Closed-walk bounds for the Kitaev model on the simplex-decorated martini lattice, K = (2, 2, 2, 3, 2)

Spins 1/2, with their three Pauli matrices Γ, sit on the infinite martini lattice with every site replaced by a fully connected group of sites, one for each of its bonds. Its 2D cell has twelve sites (A1 to A3, B1 to B6, C1 to C3), and C2(0,−1) is C2 shifted by (0,−1) cells. Each cell's 18 bonds form five symmetry classes:
class 1, K₁ = 2: A1–B1, A1–B3, A2–B2, A2–B4, A3–B5, A3–B6 (making three-site paths)
class 2, K₂ = 2: B1–B3, B2–B4, B5–B6 (making dimers)
class 3, K₃ = 2: C1–C2, C1–C3, C2–C3 (making triangles)
class 4, K₄ = 3: B1–B2, B3–B5, B4–B6 (making dimers)
class 5, K₅ = 2: A1–C2(0,−1), A2–C1, A3–C3(−1,0) (making dimers)
A site uses a different Γ for each of its bonds in H = Σ K ΓᵢΓⱼ. Bound the ground-state energy per site, e, without assuming a flux sector.

Bounds are rounded outwards (lower ones down, upper ones up). Gaps come from the printed bounds.

Kitaev's mapping turns H into free Majorana fermions with conserved bond signs uᵢⱼ = −uⱼᵢ = ±1. For the best signs, e = −⟨|ε|⟩/2, averaged over the eigenvalues ε of Mᵢⱼ = iKuᵢⱼ. Row sums show |ε| ≤ 7. The moments μₙ = ⟨εⁿ⟩ count closed walks, and odd loops cancel against their reverses. Let w₁, w₂ be the mean product of iu around these loops, from −1 (π flux) to 1:
w₁: B1–B2–B4–B6–B5–B3, one hexagon a cell
w₂: A1–B1–B2–B4–B6–A3–B5–B3, three octagons a cell
With ΣK² = 12 at A1, 17 at B1 and 12 at C1,
  μ₂ = 29/2
  μ₄ = 705/2
  μ₆ = 19765/2 + 216w₁
  μ₈ = 593217/2 + 18144w₁ + 3456w₂
  μ₁₀ = 18535109/2 + 1026000w₁ + 306720w₂

Cauchy–Schwarz gives e ≥ −√μ₂/2 ≥ −1.9040. An even polynomial that touches t = |ε| from above at 5/2 and 11/2 uses more:
  940775 + 242124t² − 5552t⁴ + 64t⁶ − 901120t = (2t − 5)²(2t − 11)²(311 + 64t + 4t²) ≥ 0.
Averaging gives 901120⟨|ε|⟩ ≤ 3126973 + 13824w₁, which is at most 3140797, at w₁ = 1. So e ≥ −285527/163840 > −1.7428.

For a trial sector, take u = 1 along each bond as listed, but −1 on A2–B4 and C2–C3, repeated in every cell. Then w₁ = 1 and w₂ = −1, and this sector has μ₄ = 705/2 and μ₆ = 20197/2. Hölder's inequality gives e ≤ −√(μ₂³/μ₄)/2 ≤ −1.4704, and polynomials under |ε| of degree 8, 12, 16, 20 and 60 give −1.6177, −1.6590, −1.6708, −1.6778 and −1.6961. An uncertified band sum is −1.6962.

Any even polynomial above |ε| on [0, 7] bounds e from below once every loop is given its worst flux. A linear program picks one of each degree, and Sturm's theorem checks it. The last two columns describe the uncertified optimum, and like the gap they use the loop relations.
degree | loop types | e ≥ | with loop relations | relative gap to −1.6961 | touches at t | w₁, w₂
2 | 0 | −1.9040 | −1.9040 | 12% | 3.8 | –
4 | 0 | −1.8124 | −1.8124 | 6.9% | 3.2, 7.0 | –
6 | 1 | −1.7415 | −1.7415 | 2.7% | 2.3, 5.5 | 1
8 | 2 | −1.7309 | −1.7309 | 2.1% | 2.1, 5.2, 7.0 | 1, −1
10 | 2 | −1.7148 | −1.7148 | 1.1% | 1.7, 4.1, 5.8 | 1, −1
12 | 2 | −1.7118 | −1.7118 | 0.93% | 1.6, 3.9, 5.7, 7.0 | 1, −1
14 | 3 | −1.7071 | −1.7034 | 0.43% | 1.2, 3.0, 4.8, 5.9 | 1, −1
16 | 3 | −1.7060 | −1.7019 | 0.34% | 1.1, 2.9, 4.7, 5.9, 7.0 | 1, −1
18 | 4 | −1.7027 | −1.6984 | 0.14% | 0.9, 2.6, 4.1, 5.0, 5.9 | 1, −1
20 | 13 | −1.7024 | −1.6978 | 0.10% | 0.9, 2.5, 4.0, 5.0, 5.9, 7.0 | 1, −1
The 33 loop relations at degree 20 are the linear inequalities that follow when two loops' signs fix that of a third.

The best lower bound is the table's entry for degree 20 with loop relations, from a separate polynomial that isn't printed. So −1.6978 ≤ e ≤ −1.6961. At degree 20 with the loop relations, w₁ ≤ 0.8 would force e ≥ −1.6960, so over 90% of those hexagons have zero flux; and w₂ ≥ −0.82 would force e ≥ −1.6960, so over 91% of those octagons have π flux.